An acceptor in a spherical valence band without spin–orbit coupling under uniaxial strain

The Luttinger parameters are γ₁ = 1 and γ₂ = γ₃ = 0.2. With spin-1 matrices J, in effective atomic units, H = 0.9p² − 0.6(p·J)² + 0.25J_z² − 1/r. Enclose E, the lowest level with F_z = L_z + J_z = 0 and odd parity, in the 3D continuum.

Bounds are rounded outwards (lower ones down, upper ones up), and each ε up to which W ≥ 0 is proved is rounded down. Gaps and percentages come from the printed numbers.

The bands' inverse masses are 0.6 and 1.8. At p = 0 the states J_z = 1, 0, −1 have energies 0.25, 0 and 0.25, so the lowest edge is E₀ = 0. The kinetic energy is ½p·Gp for a 9×9 matrix G, whose symmetric choice has eigenvalues 0 (×3), 1.2 (×5) and 3. The momenta commute, so 0.6iε_abc J_c can be added to G_ab for free, which makes them 0.6 (×8) and 4.2.

The kinetic energy is at least 0.3p², and the sector's lowest Coulomb level has n = 2, so E ≥ −1/(2·0.6·2²) ≥ −0.2084. From above, the trial function r e^(−λr) with nℓ, m, spin = 2p, 0, 0 has ⟨H⟩ = 0.66λ² − 0.5λ, and λ = 0.38 gives E ≤ −0.0946.

To prove E ≥ ε, show that H − ε has no negative eigenvalue. For a share t of the kinetic energy, write H − ε = [t(p² + λ²)/2 − 1/r] + W. The bracket is diagonal in the Sturmians, which are Coulomb functions with the common exponent λ and ⟨1/r⟩ = 1. Its entries are tλn − 1, with n = radial nodes + ℓ + 1, so only the first few are negative. W is a sum of squares ‖Xψ‖². Projecting each Xψ on a few Sturmians can only lower it, and leaves a finite matrix (Bazley–Fox).

Now every square is projected on n ≤ N + 1 and ℓ ≤ max ℓ + 1. The upper bound is Rayleigh–Ritz's on n ≤ N, with its own λ, and both are checked in interval arithmetic.
N | max ℓ | functions | λ | t | lower | upper | gap/binding | seconds, given λ
2 | 1 | 3 | 0.65 | 0.59 | −0.132 | −0.097 | 0.30 | 0.04
3 | 2 | 6 | 0.65 | 0.58 | −0.1228 | −0.098 | 0.21 | 0.04
4 | 3 | 12 | 0.65 | 0.56 | −0.1195 | −0.1160 | 0.030 | 0.05
6 | 5 | 27 | 0.65 | 0.56 | −0.11856 | −0.11816 | 0.0034 | 0.05
8 | 6 | 45 | 0.65 | 0.56 | −0.118432 | −0.118349 | 7.0e-4 | 0.06
11 | 7 | 84 | 0.65 | 0.56 | −0.118394 | −0.1183755 | 1.6e-4 | 0.06
15 | 8 | 132 | 0.65 | 0.56 | −0.1183835 | −0.11837973 | 3.2e-5 | 0.09
21 | 9 | 240 | 1.5 | 0.1 | −0.11838025 | −0.118380110 | 1.2e-6 | 0.2
29 | 11 | 414 | 1.5 | 0.1 | −0.118380152 | −0.118380133 | 1.6e-7 | 0.4
The binding energy obeys 0.118380133 ≤ −E ≤ 0.118380152, and relative gaps use its lower end. The earlier lower bound falls short of the best upper one by 76% (heaviest mass).

At N = 15 and ε = −0.1183835, W = ½p·(G − 0.56)p + diag(0.2500835, 0.0000835, 0.2500835).

Keeping only the lowest angular momenta, at N = 15 and the same λ, with t searched afresh:
max ℓ | its weight in ψ at N = 29 (uncertified) | lower | upper
1 | 0.9049 | −0.1276 | −0.098
3 | 0.0932 | −0.11861 | −0.11784
5 | 0.0019 | −0.1183863 | −0.1183720

At N = 15 and λ = 0.65, a small t leaves more Sturmians with tλn < 1, and a large t makes W ≥ 0 fail sooner:
t | 1/(tλ) | W ≥ 0 is proved up to ε = | lower
0.06 | 25.6 | −0.0127 | none found
0.1 | 15.4 | −0.0212 | none found
0.3 | 5.13 | −0.0634 | −0.118394
0.56 | 2.75 | −0.1183 | −0.1183835
0.57 | 2.70 | −0.12042 | −0.12042

The best Ritz function's moments (uncertified), with the first trial's in brackets, are ⟨1/r⟩ ≈ 0.262 (0.190), ⟨r⟩ ≈ 4.96 (6.58), ⟨p²⟩ ≈ 0.318 (0.144) and ⟨J_z²⟩ ≈ 0.0510 (0).

Other levels, bounded the same way:
sector | level | lower | upper | level − E ≥ | ≤
F_z = 1, even | 1 | −0.39213 | −0.39205 | −0.27375 | −0.27366
F_z = 0, even | 1 | −0.62419 | −0.62414 | −0.50581 | −0.50575
F_z = 1, odd | 1 | −0.17700 | −0.17699 | −0.05862 | −0.05860

Varying the coefficient of J_z²:
coefficient of J_z² | binding at least | at most
0 | 0.20833 | 0.20834
0.125 | 0.12835 | 0.12836
0.25 | 0.11838 | 0.11839
0.5 | 0.11119 | 0.11120
1 | 0.10700 | 0.10701